Orientation of HCCCCCCCN in 4 kV/cm and 2 GW/cm²

Treat HCCCCCCCN as a rigid linear rotor with B = 0.5591 GHz. A static field of 4 kV/cm acts on its dipole of 5.44 D, and a nonresonant laser of 2 GW/cm², polarized along that field, acts on its polarizability anisotropy of 34 Å³ (B3LYP/def2-SVPD). The coupling is 0.5034 GHz per D·kV/cm and 0.3163 GHz per Å³·GW/cm². In units of B, rounded, with constants dropped and nuclear spin ignored,

H = J² − 19.6 cos θ − 38.5 cos²θ,

where θ is the angle between axis and field. The angular momentum J has projection M = 2 on the field. Bound the lowest energy E in this sector, and its ⟨cos θ⟩. All claims are about this model, not about experiment.

Bounds, including derived ones and the tabulated min U and max U, are rounded outwards (lower ones down, upper ones up). Slacks come from the printed numbers.

Put c = cos θ and write the state's θ dependence as (1 − c²)f(c). Then H takes f to −(1 − c²)f″ + 6cf′ + (6 − 19.6c − 38.5c²)f. Dropping the derivatives gives E ≥ −52.10, from c = 1. The field-free state f = 1 has ⟨c⟩ = 0 and ⟨c²⟩ = 1/7, so E ≤ 0.50.

For f = exp(∫W dc) the local energy is

U = 6 − 19.6c − 38.5c² + 6cW − (1 − c²)(W′ + W²),

and Barta's inequalities put E between its least and greatest values on [−1, 1]. The least is concave in W, so finding a good polynomial W is a convex problem.

W = 3.3 gives U = −4.89 + 0.2c − 27.61c², with minima −32.7 at c = −1 and −32.3 at c = 1.

W = 3.49 + 2.34c gives U = −8.5201 − 14.9932c − 15.4155c² + 16.3332c³ + 5.4756c⁴, with minima −19.800 at c = −1 and −19.824 at c = 0.77.

W = 4.31 + 2.231c − 1.044c² gives U ≈ −14.8071 − 10.8832c − 0.285c² + 15.5375c³ − 5.1119c⁴ − 4.6583c⁵ + 1.0899c⁶, with minima −19.110 at c = −1, −19.118 at c = 0.7 and −19.118 at c = 1.

In the table, Ritz's upper bound uses a polynomial f of one degree more than W. Degree 25 gives E ≤ −19.00684057, which is 19.5 below the field-free state's energy. Slack is the distance from min U up to that bound, relative to 19.5. The moments are those of the dual optimum, an uncertified distribution on the lowest points of U.

degree of W | min U | slack | max U | Ritz | ⟨c⟩ | ⟨c²⟩ | time
0 | −33 | 72% | −4 | −7 | 0.000 | 1.000 | 30 ms
1 | −19.83 | 4.2% | −5 | −13.7 | 0.700 | 0.602 | 50 ms
2 | −19.12 | 0.58% | −11.4 | −17.0 | 0.742 | 0.584 | 70 ms
3 | −19.0154 | 0.044% | −15.6 | −18.42 | 0.749 | 0.583 | 90 ms
5 | −19.00697 | 0.00066% | −18.58 | −18.984 | 0.749 | 0.582 | 200 ms
7 | −19.0068423 | 8.9×10⁻⁶% | −16.4 | −19.00652 | 0.749 | 0.582 | 300 ms

The state of degree 25 has ⟨c⟩ = 0.749 and ⟨c²⟩ = 0.582. Altogether −19.0068423 ≤ E ≤ −19.00684057, or about −10.63 GHz for HCCCCCCCN. Barta's lower bound is closer than Ritz's upper one at degree 1, 2, 3, 5 and 7. The constant W = 19.6/6 would make U flat, and the bound exact, if the cos²θ coupling were W² ≈ 10.7 in place of 38.5.

E is concave in the coupling x = 19.6 of cos θ, with slope −⟨cos θ⟩. Lower bounds on either side (each from its own W), with the Ritz bound at x (rounded up), therefore enclose the slope. W of degree 0 gives E ≥ −33 at x = −10.4 and E ≥ −43 at 49.6, so (−33 + 19)/30 ≤ ⟨cos θ⟩ ≤ (−19 + 43)/30, or −0.5 ≤ ⟨cos θ⟩ ≤ 0.8. W of degree 1 gives E ≥ −13 at x = 9.6 and E ≥ −27 at 29.6, so (−13 + 19)/10 ≤ ⟨cos θ⟩ ≤ (−19 + 27)/10, or 0.60 ≤ ⟨cos θ⟩ ≤ 0.80. W of degree 7 gives E ≥ −18.9843665 at x = 19.57 and E ≥ −19.0293202 at 19.63, so (−18.9843665 + 19.0068405)/0.03 ≤ ⟨cos θ⟩ ≤ (−19.0068405 + 19.0293202)/0.03, or 0.74913 ≤ ⟨cos θ⟩ ≤ 0.74933. The mean dipole of HCCCCCCCN along the field is between 4.0752 and 4.0764 D.

Gaps and ratios use the printed bounds unless stated. Intermediate decimals and uncertified values are each rounded from full precision. The final lower bound is the table's at degree 7.